Local energies for the transverse-field Ising model on a star with five arms

The bonds ⟨ij⟩ are 1–2, 1–3, 1–4, 1–5, 1–6. With Pauli matrices, H = Σ J ZᵢZⱼ − Σ h Xᵢ. Enclose the lowest eigenvalue E₀ for
  (a) J = −2; h = 1
  (b) J = −2; h = 3 on site 1 and 1 elsewhere

Bounds are rounded outwards (lower ones down, upper ones up). Percentages come from the rounded numbers as printed.

(a) No off-diagonal element is positive, so by Perron–Frobenius some ground state is nonnegative and has every symmetry. Up to the site permutations (2 3 4 5 6) and (2 3), and flipping all spins, the amplitudes (with their weights) are ψ₁ on ↑↑↑↑↑↑ (2), ψ₂ on ↓↑↑↑↑↑ (2), ψ₃ on ↑↓↑↑↑↑ (10), ψ₄ on ↓↓↑↑↑↑ (10), ψ₅ on ↑↓↓↑↑↑ (20), ψ₆ on ↓↓↓↑↑↑ (20). The weight w counts the configurations that share an amplitude. H is symmetric for the squared norm Σ wψ², and ⟨H⟩ = Σ wψ(Hψ)/Σ wψ². On the amplitudes, H acts as
  (Hψ)₁ = −10ψ₁ − ψ₂ − 5ψ₃
  (Hψ)₂ = −ψ₁ + 10ψ₂ − 5ψ₄
  (Hψ)₃ = −ψ₁ − 6ψ₃ − ψ₄ − 4ψ₅
  (Hψ)₄ = −ψ₂ − ψ₃ + 6ψ₄ − 4ψ₆
  (Hψ)₅ = −2ψ₃ − 2ψ₅ − 4ψ₆
  (Hψ)₆ = −2ψ₄ − 4ψ₅ + 2ψ₆
The row sums are −16, 4, −12, 0, −8, −4, so E₀ ≥ −16 (Gershgorin).

For any positive ψ, the lowest level is a weighted average of the entry-by-entry ratios Hψ/ψ, as the overlap of ψ with that nonnegative ground state shows. So the least ratio is a lower bound (Barta), while ⟨H⟩ is an upper bound. ψ = (6, 1, 2, 1, 1, 1) gives Hψ = (−71, −1, −23, −1, −10, −4), with ratios of about −11.83, −1, −11.5, −1, −10, −4. The least gives E₀ ≥ −71/6 ≥ −11.8334, and ⟨H⟩ = (−852 − 2 − 460 − 10 − 200 − 80)/(72 + 2 + 40 + 10 + 20 + 20) = −401/41 ≤ −9.7804.

ψ = (18, 2, 5, 1, 2, 1) gives Hψ = (−207, −3, −57, −5, −18, −8), with ratios −11.5, −1.5, −11.4, −5, −9, −8. The least gives E₀ ≥ −23/2 = −11.5, and ⟨H⟩ = (−7452 − 12 − 2850 − 50 − 720 − 160)/(648 + 8 + 250 + 10 + 80 + 20) = −2811/254 ≤ −11.0669.

ψ = (78, 5, 19, 2, 5, 2) gives Hψ = (−880, −38, −214, −20, −56, −20), with ratios of about −11.28, −7.6, −11.26, −10, −11.2, −10. The least gives E₀ ≥ −440/39 ≥ −11.2821, and ⟨H⟩ = (−137280 − 380 − 40660 − 400 − 5600 − 800)/(12168 + 50 + 3610 + 40 + 500 + 80) = −5785/514 ≤ −11.2548.

Hence −11.2821 ≤ E₀ ≤ −11.2548, a gap of 2.2% of the trial energy's depth below the best unsymmetrized configuration (at −10). Numerically (uncertified) E₀ ≈ −11.2583, so the lower bound has 87% of the slack.

(b) Now
  (Hψ)₁ = −10ψ₁ − 3ψ₂ − 5ψ₃
  (Hψ)₂ = −3ψ₁ + 10ψ₂ − 5ψ₄
  (Hψ)₃ = −ψ₁ − 6ψ₃ − 3ψ₄ − 4ψ₅
  (Hψ)₄ = −ψ₂ − 3ψ₃ + 6ψ₄ − 4ψ₆
  (Hψ)₅ = −2ψ₃ − 2ψ₅ − 6ψ₆
  (Hψ)₆ = −2ψ₄ − 6ψ₅ + 2ψ₆
The row sums are −18, 2, −14, −2, −10, −6, so E₀ ≥ −18.

ψ = (5, 1, 2, 1, 1, 1) gives Hψ = (−63, −10, −24, −5, −12, −6), with ratios −12.6, −10, −12, −5, −12, −6. The least gives E₀ ≥ −63/5 = −12.6, and ⟨H⟩ = (−630 − 20 − 480 − 50 − 240 − 120)/(50 + 2 + 40 + 10 + 20 + 20) = −770/71 ≤ −10.8450.

ψ = (13, 2, 4, 1, 2, 1) gives Hψ = (−156, −24, −48, −12, −18, −12), with ratios −12, −12, −12, −12, −9, −12. The least gives E₀ ≥ −12, and ⟨H⟩ = (−4056 − 96 − 1920 − 120 − 720 − 240)/(338 + 8 + 160 + 10 + 80 + 20) = −894/77 ≤ −11.6103.

ψ = (82, 13, 22, 6, 7, 4) gives Hψ = (−969, −146, −260, −59, −82, −46), with ratios of about −11.82, −11.23, −11.82, −9.83, −11.71, −11.5. The least gives E₀ ≥ −130/11 ≥ −11.8182, and ⟨H⟩ = (−158916 − 3796 − 57200 − 3540 − 11480 − 3680)/(13448 + 338 + 4840 + 360 + 980 + 320) ≤ −11.7623.

Hence −11.8182 ≤ E₀ ≤ −11.7623, a gap of 3.2% of the trial energy's depth below the best unsymmetrized configuration (at −10). Numerically E₀ ≈ −11.7678, so the lower bound has 90% of the slack.